Temple's bound with a proved gap for a heptagonal prism in the Hubbard model

The 14 sites have one orbital each, and the 21 bonds are 1–2–…–7, 8–9–…–14, 1–7, 1–8, 2–9, 3–10, 4–11, 5–12, 6–13, 7–14 and 8–14. The Hamiltonian is H = −t Σ hᵢⱼ + U Σ nᵢ↑nᵢ↓, where hᵢⱼ = Σσ (c†ᵢσ cⱼσ + h.c.) hops along a bond. Here t = 1 and U = 2, so energies are in units of t.

With four electrons and total spin 1, this finite lattice model has 4,095 multiplets, with energies E₀ ≤ E₁ ≤ …. We bound E₀ from both sides, using only products of the Hamiltonian with vectors.

Bounds are rounded outwards: lower ones (including Temple's ρ) down, and upper ones (the mean energies) up. Differences and percentages come from the printed numbers.

Temple's inequality says that a state with mean energy m and variance σ² gives E₀ ≥ m − σ²/(ρ − m), provided that m < ρ ≤ E₁. It follows from ⟨(H − E₀)(H − ρ)⟩ ≥ 0. A Ritz value for E₁ is an upper bound, so it can't serve as ρ. But the repulsion is positive, so no level Eⱼ falls as U grows, and at U = 0 all are known. The one-electron levels are −3, −2.247 (twice), −1, −0.555 (twice), −0.247 (twice), 0.802 (twice), 1.445 (twice) and 2.802 (twice). Listing their occupations from the lowest up, the free triplets begin:

level | occupations | energy
E₀ | 211 | −10.494
E₁–E₂ | 121, 112 | −9.741
E₃–E₄ | 2101, 2011 | −9.247
E₅–E₈ | 21001, 210001, 20101, … | −8.802

So ρ = −9.741 is valid at U = 2. The trial states are Lanczos vectors grown from the free ground triplet, which has Σ⟨nᵢ↑nᵢ↓⟩ = 14×0.0153 = 0.2142, and so m ≈ −10.494 + 2×0.2142. The tridiagonal matrix begins with −10.06, −2.16, −2.79, −3.47, −2.43 on its diagonal and 0.82, 2.54, 2.59, 2.79 beside it. Lehmann's bound is Temple's for the vector of the same Krylov space that makes it highest. Widths are shares of the 0.0973 that m gains in all.

Lanczos steps | m ≥ E₀ | σ² | ρ − m | Temple | width | Lehmann | width
0 | −10.065 | 0.673 | 0.324 | −12.15 | 2143% | −12.15 | 2143%
1 | −10.149 | 0.0675 | 0.408 | −10.32 | 176% | −10.30 | 155%
2 | −10.1599 | 0.0104 | 0.4189 | −10.185 | 26% | −10.182 | 23%
3 | −10.161819 | 0.00252 | 0.420819 | −10.1679 | 6.2% | −10.1664 | 4.7%
4 | −10.16221 | 0.000481 | 0.42121 | −10.1634 | 1.2% | −10.16312 | 0.94%
6 | −10.1623051 | 0.0000143 | 0.4213051 | −10.162340 | 0.036% | −10.162334 | 0.030%

Taking E₀ ≈ −10.1623051, after one step the upper bound is off by 0.013 and Temple's by 0.16. The inequality allows the admixed states to sit at ρ, 0.421 above E₀, while their typical excitation energy σ²/(m − E₀) is 0.0675/0.013 ≈ 5.2. The numerical E₁ ≈ −9.430 in place of ρ would narrow Temple's last bracket by a factor of 1.74. Temple's last bound is −10.162340, and Lehmann's best gives −10.162334 ≤ E₀ ≤ −10.1623051. This triplet is nondegenerate, with the next at least 0.4213051 higher.